When does a star of 30 + 10 relativistic bosons with masses 1 and 10 collapse?

In the 3D continuum, H = Σ √(pᵢ² + mᵢ²) − GΣ mᵢmⱼ/rᵢⱼ, with ħ = c = 1. The bosons are 30 of mass 1 (A) and 10 of mass 10 (B). Bound G*, the coupling beyond which H has no lower bound.

Final and intermediate bounds are rounded outwards (lower ones down, upper ones up), with each t rounded up. Gaps come from the printed bounds.

1. Sharing out the pairs. By Kato's inequality, √(p² + m²) ≥ |p| ≥ 2/(πr) about any point. Split each pair's attraction between its two ends, and call a particle's total its load. Then H ≥ 0 if G times every load is at most 2/π. In units of G, the strengths total 435 for AA, 4500 for BB and 3000 for AB.
Split evenly, each A carries (435 + 0.5·3000)/30 = 64.5 and B carries (4500 + 0.5·3000)/10 = 600. So G* ≥ 2/(π·600) ≥ 0.001061.
If A takes all of AB, each A carries (435 + 3000)/30 = 114.5 and B carries (4500)/10 = 450. So G* ≥ 2/(π·450) ≥ 0.001414.

2. A collapsing state. √(p² + m²) ≤ |p| + m, and e^(−ar) has ⟨|p|⟩ = 8a/(3π). Clouds from e^(−ar) and e^(−br) have ⟨1/r₁₂⟩ = ab(a² + 3ab + b²)/(a + b)³, which is 5a/8 at a = b. Put A in a state so wide that only its rest mass counts and B in e^(−λr). The kinetic energy is at most the rest mass plus 80λ/(3π). The attraction is Gλ times 4500·5·1/8 = 2812.5. If that wins, ⟨H⟩ → −∞ as λ grows, so G* ≤ 80/(3π·2812.5) ≤ 0.003019.

Result: 0.001414 ≤ G* ≤ 0.003019. Relative to the upper bound, 0.003019, the gaps are 64.9% (even split) and 53.2% (tuned split).

Below collapse, use √(p² + m²) ≥ t|p| + m√(1 − t²) with t ≥ πG·load/2, so that t|p| cancels each load. From above, ⟨√(p² + m²)⟩ ≤ √(⟨p²⟩ + m²). At G = 0.001, t = 0.180, 0.707 puts the lowest energy above 30·√(1 − 0.180²) + 100·√(1 − 0.707²) ≥ 100.23. Step 2's state at λ = 2.9 puts it below 30 + 10·√(2.9² + 10²) − 0.001·2.9·2812.5 ≤ 125.97, against the rest mass 130.

Second case. The bosons are 30 of mass 3 (A) and 10 of mass 4 (B).

1. Sharing out the pairs. In units of G, the strengths total 3915 for AA, 720 for BB and 3600 for AB.
Split evenly, each A carries (3915 + 0.5·3600)/30 = 190.5 and B carries (720 + 0.5·3600)/10 = 252. So G* ≥ 2/(π·252) ≥ 0.002526.
If A takes 0.63 of AB, each A carries (3915 + 0.63·3600)/30 = 206.1 and B carries (720 + 0.37·3600)/10 = 205.2. So G* ≥ 2/(π·206.1) ≥ 0.003088.

2. A collapsing state. Put A in e^(−4λr) and B in e^(−5λr). The kinetic energy is at most the rest mass plus 1360λ/(3π). The attraction is Gλ times 3915·5·4/8 + 720·5·5/8 + 3600·4·5·(4² + 3·4·5 + 5²)/9³ ≥ 22012. If that wins, ⟨H⟩ → −∞ as λ grows, so G* ≤ 1360/(3π·22012) ≤ 0.006556.

Result: 0.003088 ≤ G* ≤ 0.006556. Relative to the upper bound, 0.006556, the gaps are 61.5% (even split) and 52.9% (tuned split).

At G = 0.002, t = 0.648, 0.645 puts the lowest energy above 90·√(1 − 0.648²) + 40·√(1 − 0.645²) ≥ 99.11. Step 2's state at λ = 0.2 puts it below 30·√(0.8² + 3²) + 10·√(1² + 4²) − 0.002·0.2·22012 ≤ 125.58, against the rest mass 130.

Third case. The bosons are 30 of mass 3 (A) and 10 of mass 10 (B).

1. Sharing out the pairs. In units of G, the strengths total 3915 for AA, 4500 for BB and 9000 for AB.
Split evenly, each A carries (3915 + 0.5·9000)/30 = 280.5 and B carries (4500 + 0.5·9000)/10 = 900. So G* ≥ 2/(π·900) ≥ 0.000707.
If A takes all of AB, each A carries (3915 + 9000)/30 = 430.5 and B carries (4500)/10 = 450. So G* ≥ 2/(π·450) ≥ 0.001414.

2. A collapsing state. Put A in e^(−2λr) and B in e^(−7λr). The kinetic energy is at most the rest mass plus 1040λ/(3π). The attraction is Gλ times 3915·5·2/8 + 4500·5·7/8 + 9000·2·7·(2² + 3·2·7 + 7²)/9³ ≥ 41001. If that wins, ⟨H⟩ → −∞ as λ grows, so G* ≤ 1040/(3π·41001) ≤ 0.002692.

Result: 0.001414 ≤ G* ≤ 0.002692. Relative to the upper bound, 0.002692, the gaps are 73.7% (even split) and 47.5% (tuned split).

At G = 0.001, t = 0.677, 0.707 puts the lowest energy above 90·√(1 − 0.677²) + 100·√(1 − 0.707²) ≥ 136.95. Step 2's state at λ = 0.49 puts it below 30·√(0.98² + 3²) + 10·√(3.43² + 10²) − 0.001·0.49·41001 ≤ 180.31, against the rest mass 190.